Density-matrix bounds for PS₂⁻ as S1–P–S2 bends, (10e, 8o)

The model geometry is C2v, with these bond lengths in Å: each P–S 1.99. Angle: S1–P–S2 116°. From there the angle S1–P–S2 is set to θ = 90°, 105°, 120°, 135°, 150° and 165°. At each point H is the Coulomb Hamiltonian of 10 electrons in the 8 natural orbitals of a ¹A₁ CASSCF/cc-pVDZ solution, with 19 inner orbitals (9 a₁, 1 a₂, 2 b₁, 7 b₂) kept full. This finite model is defined by its integrals in double precision, and its lower bounds say nothing about the continuum.

Orbitals at 120° (C2v labels; main atomic weights):
1 (a₁): mixed; P 3s 50%, S 3p 35%
2 (a₁): σ(P–S); S 3p 49%, P 3p 47%
3 (b₂): σ(P–S); S 3p 68%, P 3p 29%
4 (b₁): π(P–S); S 3p 56%, P 3p 43%
5 (a₂): nonbonding π; S 3p 98%
6 (b₁): π*(P–S); P 3p 55%, S 3p 44%
7 (a₁): σ*(P–S); S 3p 43%, P 3p 32%
8 (b₂): σ*(P–S); P 3p 52%, S 3p 32%

E(θ) is H's lowest singlet eigenvalue, in millihartree (mEh) from −1135.872 hartree. The correlation energy will mean its depth below the restricted Hartree–Fock solution of H that is reached from Φ, the closed-shell determinant of these orbitals with most weight in that state. How do the lower bounds hold up along this path, and do MP2 or coupled cluster fall below them?

Energy bounds are rounded outwards (lower ones down, upper ones up), and MP2, CCSD and CCSD(T) energies towards E. The bounds' gaps, and the percentages that follow, come from the printed numbers.

⟨H⟩ is linear in the one- and two-electron density matrices (the moments), so its minimum under conditions that every state obeys is a lower bound, here certified in interval arithmetic. The minimizing moments are called the optimum. With annihilators a, occupations n = a†a and their total N, ⟨B†B⟩ ≥ 0 for any linear combination B of monomials aa (D), a†a† (Q) or a†a (G). For aaa (T1) or a†aa (T2), the three-electron terms cancel in ⟨B†B + BB†⟩ ≥ 0. The moments are spin-invariant, and obey the sum rules ⟨X(N − 10)⟩ = ⟨XS_z⟩ = 0 for X = 1 or a†a.

Full CI gives the trial state Ψ (¹A₁), which is numerically exact, so the gaps below are the lower bounds' own slack.
θ | natural occupations | weight of Φ | correlation energy | E ≤
90° | 1.99 1.97 1.97 1.97 1.94 0.10 0.04 0.03 | 0.92 | 69.6 | −30.393
105° | 1.99 1.97 1.97 1.97 1.95 0.09 0.03 0.03 | 0.93 | 67.3 | −64.221
120° | 1.99 1.97 1.97 1.97 1.95 0.08 0.04 0.03 | 0.93 | 67.2 | −68.924
135° | 1.99 1.97 1.97 1.97 1.96 0.08 0.04 0.02 | 0.93 | 69.0 | −54.474
150° | 1.98 1.97 1.97 1.96 1.96 0.09 0.06 0.02 | 0.92 | 72.4 | −24.635
165° | 1.97 1.97 1.96 1.96 1.95 0.11 0.07 0.03 | 0.90 | 77.5 | 18.325

Lower bounds, with each gap as a share of the correlation energy:
θ | DQ | DQG | DQG+T1 | DQG+T1+T2
90° | −250 (316%) | −38.90 (12%) | −35.98 (8.0%) | −30.891 (0.72%)
105° | −279 (319%) | −72.37 (12%) | −69.47 (7.8%) | −64.664 (0.66%)
120° | −293 (333%) | −77.00 (12%) | −74.15 (7.8%) | −69.351 (0.64%)
135° | −294 (347%) | −62.69 (12%) | −59.93 (7.9%) | −54.942 (0.68%)
150° | −286 (361%) | −33.21 (12%) | −30.59 (8.2%) | −25.200 (0.78%)
165° | −267 (368%) | 9.10 (12%) | 11.53 (8.8%) | 17.585 (0.95%)
mean seconds | 0.07 | 0.1 | 0.3 | 1.8

Next is the DQG optimum, uncertified. An eigenvalue is the least value of a condition's mean square over B with coefficients of norm 1 (– if above −10⁻⁵).
θ | DQG gap | largest difference from Ψ's occupations | T1 eigenvalue | T2 eigenvalue | gap closed by T1
90° | 8.507 | 0.022 | −0.0063 | −0.0093 | 34%
105° | 8.149 | 0.020 | −0.0046 | −0.0089 | 36%
120° | 8.076 | 0.018 | −0.0046 | −0.0078 | 35%
135° | 8.216 | 0.019 | −0.0044 | −0.0079 | 34%
150° | 8.575 | 0.020 | −0.0048 | −0.0085 | 31%
165° | 9.225 | 0.023 | −0.0064 | −0.0097 | 26%

At 120°, Ψ has the leading weights |22222000⟩ 0.929, |22220200⟩ 0.013, |22121110⟩ 0.0091 (digits are occupations of that point's natural orbitals, in order). The DQG optimum violates T2, for example on orbitals 1 [mixed], 2 [σ(P–S)] and 7 [σ*(P–S)]. Take B₁ = a†₁↓a₇↑a₂↑ and B₂ = a†₁↓a₇↑a₁↑ (braces are anticommutators).
rounded mean of | Ψ | DQG
{B₁†, B₁} = (1−n₁↓)n₂↑n₇↑ + n₁↓(1−n₂↑)(1−n₇↑) = n₁↓ − n₁↓n₂↑ − n₁↓n₇↑ + n₂↑n₇↑ | 0.0054 | 0.0068
{B₂†, B₂} = n₁↑(1−n₁↓)n₇↑ + (1−n₁↑)n₁↓(1−n₇↑) | 0.0015 | 0.0003
{B₁†, B₂} = [(1−n₁↓)n₇↑ − n₁↓(1−n₇↑)]a†₂↑a₁↑ = −(n₁↓ − n₇↑)a†₂↑a₁↑ | 0.0021 | 0.0045
In the last column the cross term's size exceeds the Cauchy–Schwarz limit √(0.0068×0.0003) = 0.0014. For B = B₁ − 2B₂, ⟨B†B + BB†⟩ = 0.0068 + 4×0.0003 − 4×0.0045 = −0.0100, against 0.0030 in Ψ. Alone, this 2×2 block gives E ≥ −76.72, closing 3.5% of the gap.

That optimum also violates T1, for example on orbitals 1 [mixed], 2, 3 [σ(P–S)] and 8 [σ*(P–S)]. Take B₁ = a₈↑a₃↑a₁↑ and B₂ = a₈↑a₃↑a₂↑.
rounded mean of | Ψ | DQG
{B₁†, B₁} = n₁↑n₃↑n₈↑ + (1−n₁↑)(1−n₃↑)(1−n₈↑) = 1 − n₁↑ − n₃↑ − n₈↑ + n₁↑n₃↑ + n₁↑n₈↑ + n₃↑n₈↑ | 0.0048 | 0.0021
{B₂†, B₂} = n₂↑n₃↑n₈↑ + (1−n₂↑)(1−n₃↑)(1−n₈↑) | 0.0019 | 0.0003
{B₁†, B₂} = [n₃↑n₈↑ − (1−n₃↑)(1−n₈↑)]a†₁↑a₂↑ = −(1 − n₃↑ − n₈↑)a†₁↑a₂↑ | −0.0020 | −0.0028
In the last column the cross term's size exceeds the Cauchy–Schwarz limit √(0.0021×0.0003) = 0.0008. For B = B₁ + B₂, ⟨B†B + BB†⟩ = 0.0021 + 0.0003 − 2×0.0028 = −0.0032, against 0.0027 in Ψ. Alone, this 2×2 block gives E ≥ −76.89, closing 1.4% of the gap.

At 165°, where the DQG gap is largest in mEh, Ψ has the leading weights |22222000⟩ 0.903, |22112110⟩ 0.016, |22022200⟩ 0.0090. The DQG optimum violates T2, for example on orbitals 1 [nonbonding], 5 [mixed] and 7 [σ*(P–S)]. Take B₁ = a†₅↓a₇↑a₁↑ and B₂ = a†₁↓a₇↑a₁↑.
rounded mean of | Ψ | DQG
{B₁†, B₁} = n₁↑(1−n₅↓)n₇↑ + (1−n₁↑)n₅↓(1−n₇↑) = n₅↓ − n₁↑n₅↓ + n₁↑n₇↑ − n₅↓n₇↑ | 0.0105 | 0.0104
{B₂†, B₂} = n₁↑(1−n₁↓)n₇↑ + (1−n₁↑)n₁↓(1−n₇↑) | 0.0052 | 0.0020
{B₁†, B₂} = −[n₁↑n₇↑ − (1−n₁↑)(1−n₇↑)]a†₁↓a₅↓ = (1 − n₁↑ − n₇↑)a†₁↓a₅↓ | 0.0058 | 0.0091
In the last column the cross term's size exceeds the Cauchy–Schwarz limit √(0.0104×0.0020) = 0.0046. For B = B₁ − B₂, ⟨B†B + BB†⟩ = 0.0104 + 0.0020 − 2×0.0091 = −0.0058, against 0.0041 in Ψ. Alone, this 2×2 block gives E ≥ 9.31, closing 2.3% of the gap.

That optimum also violates T1, for example on orbitals 4 [σ(P–S)], 5 [mixed] and 8 [σ*(P–S)]. For B = a₈↑a₅↑a₄↑, {B†, B} = n₄↑n₅↑n₈↑ + (1−n₄↑)(1−n₅↑)(1−n₈↑) = 1 − n₄↑ − n₅↑ − n₈↑ + n₄↑n₅↑ + n₄↑n₈↑ + n₅↑n₈↑ has the mean 0.001 in Ψ, but −0.002 in that optimum. Alone, this inequality gives E ≥ 9.19, closing 1.0% of the gap.

MP2, CCSD (iterated from the CISD amplitudes) and CCSD(T) are floating-point values for the same H, on the restricted Hartree–Fock solution that Φ relaxes to.
θ | HOMO–LUMO gap (hartree) | MP2 | CCSD | CCSD(T)
90° | 0.36 | −14.2 | −27.1 | −29.36
105° | 0.38 | −48.8 | −61.4 | −63.40
120° | 0.39 | −53.8 | −66.2 | −68.21
135° | 0.38 | −39.0 | −51.5 | −53.76
150° | 0.35 | −7.9 | −21.3 | −23.85
165° | 0.31 | 37.9 | 22.2 | 19.27
All the values shown lie above the upper bounds, and so above E.

One point's lower bound and another's upper bound enclose E(165°) − E(120°), which the trial energies put at 87.249.
conditions | at least | at most | width over that
DQG | 9.10 − (−68.924) = 78.024 | 18.325 − (−77.00) = 95.325 | 20%
DQG+T1 | 11.53 − (−68.924) = 80.454 | 18.325 − (−74.15) = 92.475 | 14%
DQG+T1+T2 | 17.585 − (−68.924) = 86.509 | 18.325 − (−69.351) = 87.676 | 1.3%
DQG+T1+T2 proves that 120° is the lowest of these points in this orbital space, whereas DQG+T1 cannot rule out 105°.